Certifying the spin gap of a C₁₂H₁₂ non-Kekulé diradical with one square in the Pariser–Parr–Pople model

The molecule is C₁₂H₁₂, with the SMILES [CH2]C(=C)C=C([CH2])C=CC1=CC=C1. Its 12 carbons, numbered in that order, have one π orbital each, and the 12 bonds are 1–2–3, 4–5–6, 7–8–9–10–11–12, 2–4, 5–7 and 9–12. The Hamiltonian is H = −t Σ hᵢⱼ + U Σ nᵢ↑nᵢ↓ + Σ Vᵢⱼ(nᵢ − 1)(nⱼ − 1), where hᵢⱼ = Σσ (c†ᵢσ cⱼσ + h.c.) hops along a bond. Here t = 2.4 eV and U = 8 eV. The geometry is idealized as flat, with bonds of 1.4 Å, regular rings, radial bonds from the rings and 120° angles in the chains; 1–2–4–5, 2–4–5–7, 4–5–7–8, 5–7–8–9 and 7–8–9–12 are trans. The last sum has each pair of atoms once. At r Å apart, Vᵢⱼ is the screened form U/(2√(1 + 0.6117r²)) rounded to 0.01 eV, which at the shortest distances gives 2.70 eV at 1.40 Å, 2.17 eV at 1.98 Å and 1.87 eV at 2.42 Å.

For 12 π electrons in this finite lattice model, E(S) is the lowest energy with total spin S. Which spin lies lowest, and by how much?

Bounds are rounded outwards (lower ones down, upper ones up). Gaps and ratios come from the rounded numbers.

The Hückel levels are ±5.319, ±4.800, ±3.629, ±2.148 and 0 (four times) eV, so 12 free electrons leave an open shell, with four in the four orbitals at 0 eV. Atoms 1, 3, 4, 6, 7, 9 and 11 form one sublattice, against five in the other, so Ovchinnikov's rule suggests S = 1. The table has the first four of the seven possible spins.

S | multiplets | free electrons | E(S) ≤ (Lanczos vector)
0 | 226,512 | −31.79 | −20.220
1 | 382,239 | −31.79 | −20.616
2 | 196,625 | −31.79 | −20.343
3 | 44,044 | −27.50 | −17.599

The trial states suggest Δ = E(2) − E(1) ≈ 0.273 eV, but a positive lower bound on Δ needs a lower bound on E(2) above −20.616 eV. We minimize ⟨H⟩ over moments for which ⟨A†B⟩ is a positive semidefinite matrix, and verify the dual solution in interval arithmetic. The sector enters as ⟨A†Z⟩ = 0 for Z = Σnᵢ − 12 and the total Sᶻ − S and S⁺, which annihilate a multiplet's top state. Moments are averaged over particle–hole conjugation. Rung 0 draws A and B from 1, cᵢσ, nᵢ, nᵢ↑nᵢ↓, cᵢ↑cᵢ↓ and the spins Sᵢ, and each later rung adds a family, all together with adjoints, spin-rotated images and i ↔ j.

rung | added | moments | seconds | E(1) ≥ | E(2) ≥ | Δ ≥ | Δ ≤
0 | – | 552 and 552 | 0.5 | −31.794 | −31.794 | −11.178 | 11.451
1 | nᵢ↓cᵢ↑ on the 12 atoms | 750 and 750 | 0.9 | −23.526 | −22.318 | −1.702 | 3.183
2 | c†ᵢσ cⱼσ′ and cᵢσ cⱼσ′ on the 12 bonds | 1860 and 1860 | 10 | −22.460 | −21.361 | −0.745 | 2.117
3 | Sᶻᵢcⱼ↑ + S⁻ᵢcⱼ↓ on the 12 bonds | 2544 and 2544 | 27 | −21.267 | −20.828 | −0.212 | 0.924
4 | nᵢcⱼ↑ on the 12 bonds | 3649 and 3649 | 50 | −21.190 | −20.736 | −0.120 | 0.847

No rung proves Δ > 0: the last leaves 0.393 eV between the bounds on E(2), which is 1.4 times the expected gap. The differences of each rung's two lower bounds, 1.208, 1.099, 0.439 and 0.454 eV from rung 1 on, are only estimates. At rung 2, a rotation-invariant mixture with only ⟨S²⟩ ≥ 6 has 873 moments and gives E(2) ≥ −22.734 eV, a loss of 1.373 eV. Keeping Sᶻ = 2 but dropping the condition on S⁺ gives −21.378 eV, a loss of 0.017 eV.

Some uncertified moments at rung 4, beside the trial states', are:

moment | S = 1, optimum | S = 1, trial | S = 2, optimum | S = 2, trial
⟨Sᶻ₁⟩ | 0.279 | 0.343 | 0.351 | 0.353
⟨Sᶻ₂⟩ | −0.072 | −0.103 | −0.093 | −0.109
⟨Sᶻ₃⟩ | 0.279 | 0.342 | 0.349 | 0.352
⟨Sᶻ₄⟩ | 0.193 | 0.256 | 0.258 | 0.281
⟨Sᶻ₅⟩ | −0.043 | −0.078 | −0.066 | −0.099
⟨Sᶻ₆⟩ | 0.184 | 0.244 | 0.310 | 0.308
⟨Sᶻ₇⟩ | 0.046 | 0.088 | 0.170 | 0.205
⟨Sᶻ₈⟩ | −0.014 | −0.053 | −0.022 | −0.075
⟨h₁₂⟩ | 1.091 | 1.105 | 1.085 | 1.104
⟨h₂₃⟩ | 1.093 | 1.110 | 1.089 | 1.109
⟨h₂₄⟩ | 0.956 | 0.918 | 0.960 | 0.922
⟨h₄₅⟩ | 1.012 | 0.991 | 0.992 | 0.983
⟨h₅₆⟩ | 1.172 | 1.243 | 1.134 | 1.204
⟨h₅₇⟩ | 0.906 | 0.827 | 0.948 | 0.888
⟨h₇₈⟩ | 1.273 | 1.321 | 1.194 | 1.199
⟨h₈₉⟩ | 1.089 | 1.032 | 1.137 | 1.156
electrons per orbital at −3.629 | 1.915 | 1.907 | 1.911 | 1.907
electrons per orbital at −2.148 | 1.842 | 1.828 | 1.807 | 1.840
electrons per orbital at 0.000 | 1.000 | 1.000 | 1.000 | 1.000
electrons per orbital at 2.148 | 0.158 | 0.172 | 0.193 | 0.160

For the plain Hubbard model on the same graph, in units of t, the first rungs give these lower bounds on Δ.

model | E(1) ≤ | E(2) ≤ | difference | rung 1 | rung 2 | rung 3
Hubbard, U = 1t | −10.935 | −10.911 | 0.024 | −0.079 | −0.078 | −0.025
Hubbard, U = 2t | −9.039 | −8.957 | 0.082 | −0.258 | −0.241 | −0.057
Hubbard, U = 4t | −6.372 | −6.178 | 0.194 | −0.531 | −0.461 | −0.072